Exact dimer ground states of a spin-(1, 1, ½, ½) chain with two dimers per cell

Each cell n ∈ ℤ has spins aₙ, bₙ, cₙ and dₙ of lengths 1, 1, ½ and ½ (ħ = 1), in that order. With Tₙ = aₙ + bₙ and Uₙ = cₙ + dₙ,

H = D + λV, D = Σₙ [0.5 Tₙ² + 0.5 Uₙ²], V = Σₙ [dₙ·Tₙ + cₙ₊₁·Uₙ].

Singlets on these dimers have energy 0. Bracket the range −λ₋ ≤ λ ≤ λ₊ in which no state is lower.

If C is a spin, or a sum of spins, outside a dimer of total spin T, and has length at most ℓ, then −r T²/2 ≤ C·T ≤ ℓ T²/2, with r = 1 for ℓ = ½ and ℓ + 1 otherwise, the triplet being the worst case. H ≥ 0 as long as each dimer's term in D pays for its terms in λV.

For λ > 0, the terms of V, grouped by dimer, obey dₙ·Tₙ ≥ −Tₙ²/2 and cₙ₊₁·Uₙ ≥ −Uₙ²/2, so λ₊ ≥ 1.

Any state with ⟨λV⟩ < 0 wins once |λ| > ⟨D⟩/|⟨V⟩|. As a product state that repeats every cell, couple a₁ with b₁ to a singlet, so that ⟨a₁·b₁⟩ = −2; couple d₁ with c₂ to a singlet, so that ⟨d₁·c₂⟩ = −3/4. Per cell this has ⟨D⟩ = 3/4 and ⟨V⟩ = −3/4, so λ₊ ≤ 1. So λ₊ = 1 exactly.

For λ < 0, the terms of −V, grouped by dimer, obey −dₙ·Tₙ ≥ −(1/2) Tₙ²/2 and −cₙ₊₁·Uₙ ≥ −(1/2) Uₙ²/2, so λ₋ ≥ 2.

As a product state that repeats every cell, couple a₁ with b₁ to a singlet, so that ⟨a₁·b₁⟩ = −2; point c₁, d₁ up. Per cell this has ⟨D⟩ = 1 and ⟨V⟩ = 1/2, so λ₋ ≤ 2. So λ₋ = 2 exactly.